Effective mass along ∇z from the ground state's density, in a rhombohedral lattice with space group R3

In the infinite continuum, H = −∇² + (∇²√ρ)/√ρ has ground state √ρ, where

ρ = 1 + 0.15 C₁ − 0.2 C₂ − 0.15 C₃
C₁ = sin(x + z) − sin(y − z) − sin(x − y − z)
C₂ = sin(x − 2z) − sin(y + 2z) − sin(x − y + 2z)
C₃ = sin(2x − y) − sin(x − 2y) − sin(x + y)

The coordinates are the phases of the reciprocal basis vectors, in which ∇² = ∂x² + ∂x∂y + ∂y² + 0.25∂z². For small k along ∇z the lowest band is φ|k|². Bound φ = m/m*, which is also a mean-field condensate's superfluid fraction at this density.

Bounds are rounded outwards (lower ones down, upper ones up). Percentages come from the printed numbers.

For periodic u, the state √ρ exp(iκ(z + u)) has energy κ²J, where J = ⟨ρ|∇(z + u)|²⟩ is a mean over the cell. The best u is exact to order κ², so φ = min J/0.25. Subdividing the cell proves 0.06 ≤ ρ ≤ 1.94, so φ ≥ 0.06. By Cauchy–Schwarz, any conserved current also gives a lower bound. A uniform one gives φ ≥ 1/⟨1/ρ⟩ ≥ 0.81, and straight streamlines (Leggett) the mean of each line's harmonic mean, φ ≥ 0.87. At fixed z, ρ averages to 1, so no u(z) improves on φ ≤ 1.

Any u has a residual r = ∇·ρ∇(z + u), and correcting it would lower J by exactly ⟨r (−∇·ρ∇)⁻¹ r⟩. Replacing ρ there by its extremes puts the minimum between J − R/0.06 and J − R/1.94, where R = ⟨r (−∇²)⁻¹ r⟩. These 15 waves are needed, with −∇²f = tf:

wave | t | mean square
f₁ = cos(x + z) + cos(y − z) + cos(x − y − z) | 1.25 | 3/2
f₂ = cos(x − 2z) + cos(y + 2z) + cos(x − y + 2z) | 2 | 3/2
f₃ = sin(x + z) − sin(y − z) − sin(x − y − z) | 1.25 | 3/2
f₄ = sin(x − 2z) − sin(y + 2z) − sin(x − y + 2z) | 2 | 3/2
f₅ = sin 3z | 2.25 | 1/2
f₆ = sin(2x − z) − sin(2y + z) − sin(2x − 2y + z) | 4.25 | 3/2
f₇ = sin(2x + 2z) − sin(2y − 2z) − sin(2x − 2y − 2z) | 5 | 3/2
f₈ = sin(x + 4z) − sin(y − 4z) − sin(x − y − 4z) | 5 | 3/2
f₉ = sin(2x − y + 3z) − sin(x − 2y − 3z) − sin(x + y − 3z) | 5.25 | 3/2
f₁₀ = sin(2x − y − 3z) − sin(x − 2y + 3z) − sin(x + y + 3z) | 5.25 | 3/2
f₁₁ = sin(3x − y + z) − sin(2x − 3y − z) − sin(x + 2y − z) | 7.25 | 3/2
f₁₂ = sin(3x − 2y − z) − sin(2x + y + z) − sin(x − 3y + z) | 7.25 | 3/2
f₁₃ = sin(3x − y − 2z) − sin(2x − 3y + 2z) − sin(x + 2y + 2z) | 8 | 3/2
f₁₄ = sin(3x − 2y + 2z) − sin(2x + y − 2z) − sin(x − 3y − 2z) | 8 | 3/2
f₁₅ = sin(2x − 4z) − sin(2y + 4z) − sin(2x − 2y + 4z) | 8 | 3/2

∇z·∇C₁ = 0.25 f₁, ∇z·∇C₂ = −0.5 f₂ and ∇z·∇C₃ = 0. So u = 0 has r = 0.0375 f₁ + 0.1 f₂ and R = 0.0375²×(3/2)/1.25 + 0.1²×(3/2)/2 ≈ 0.009188, giving 0.387 ≤ φ ≤ 0.982, which gains nothing from below. Next vary u in f₁ and f₂.

−∇·(C₁∇f₁) = −f₄ + (5/4) f₇
−∇·(C₂∇f₁) = −(1/4) f₃ − (9/8) f₅ + (7/8) f₆ − (9/8) f₉ + (9/8) f₁₀
−∇·(C₃∇f₁) = (11/8) f₁₁ + (11/8) f₁₂
−∇·(C₁∇f₂) = −f₃ + (9/4) f₅ + (5/4) f₆ + (3/2) f₉ − (3/2) f₁₀
−∇·(C₂∇f₂) = −(5/2) f₈ + 2 f₁₅
−∇·(C₃∇f₂) = (7/4) f₁₃ + (7/4) f₁₄

With coefficients c₁ and c₂, J = 0.25 − 0.1125 c₁ − 0.3 c₂ + 1.875 c₁² + 3 c₂². Near its minimum, u = 0.03 f₁ + 0.05 f₂ has J ≈ 0.2408 and
r = 0.006 f₃ + 0.0045 f₄ − 0.023625 f₅ − 0.004125 f₆ − 0.005625 f₇ − 0.025 f₈ − 0.018 f₉ + 0.018 f₁₀ + 0.0061875 f₁₁ + 0.0061875 f₁₂ + 0.013125 f₁₃ + 0.013125 f₁₄ + 0.02 f₁₅.
Then R ≈ 0.000726 (its largest parts being 26% from f₈, 17% from f₅ and 13% from f₉), so 0.914 ≤ φ ≤ 0.962. The best u has the symmetry of ∇z·∇ρ, and all such waves up to a cutoff give:

symmetrized waves in u | J/0.25 ≤ | φ ≥ | φ ≤ | width/(1 − φ) | time
4 with t ≤ 2 | 0.964 | 0.917 | 0.962 | 110% | 0.8 ms
10 with t ≤ 4.25 | 0.963 | 0.924 | 0.962 | 93% | 0.8 ms
24 with t ≤ 7.25 | 0.961 | 0.946 | 0.961 | 37% | 1 ms
60 with t ≤ 13.25 | 0.9595 | 0.9576 | 0.9594 | 4.4% | 2 ms
136 with t ≤ 23.25 | 0.95927 | 0.95895 | 0.95926 | 0.76% | 3 ms
318 with t ≤ 43.25 | 0.959228 | 0.959184 | 0.959227 | 0.11% | 12 ms
512 with t ≤ 59.25 | 0.959224 | 0.959211 | 0.959223 | 0.029% | 17 ms

So 1.042510 ≤ m*/m ≤ 1.042524. Second order in ρ − 1 gives 1 − 0.009188/0.25, which is provably too high, by about 9.9% of 1 − φ. Along ∇x, φ lies in [0.9497, 0.9502], so that direction is heavier.

Changing the modulation gives:

ρ | second order | certified φ
1 + 0.075 C₁ − 0.1 C₂ − 0.075 C₃ | 0.9908 | [0.9906, 0.9907]
1 − 0.2 C₂ − 0.15 C₃ | 0.9700 | [0.9685, 0.9686]
1 + 0.15 C₁ − 0.15 C₃ | 0.9933 | [0.9930, 0.9931]
1 + 0.15 C₁ − 0.2 C₂ | 0.9633 | [0.9596, 0.9597]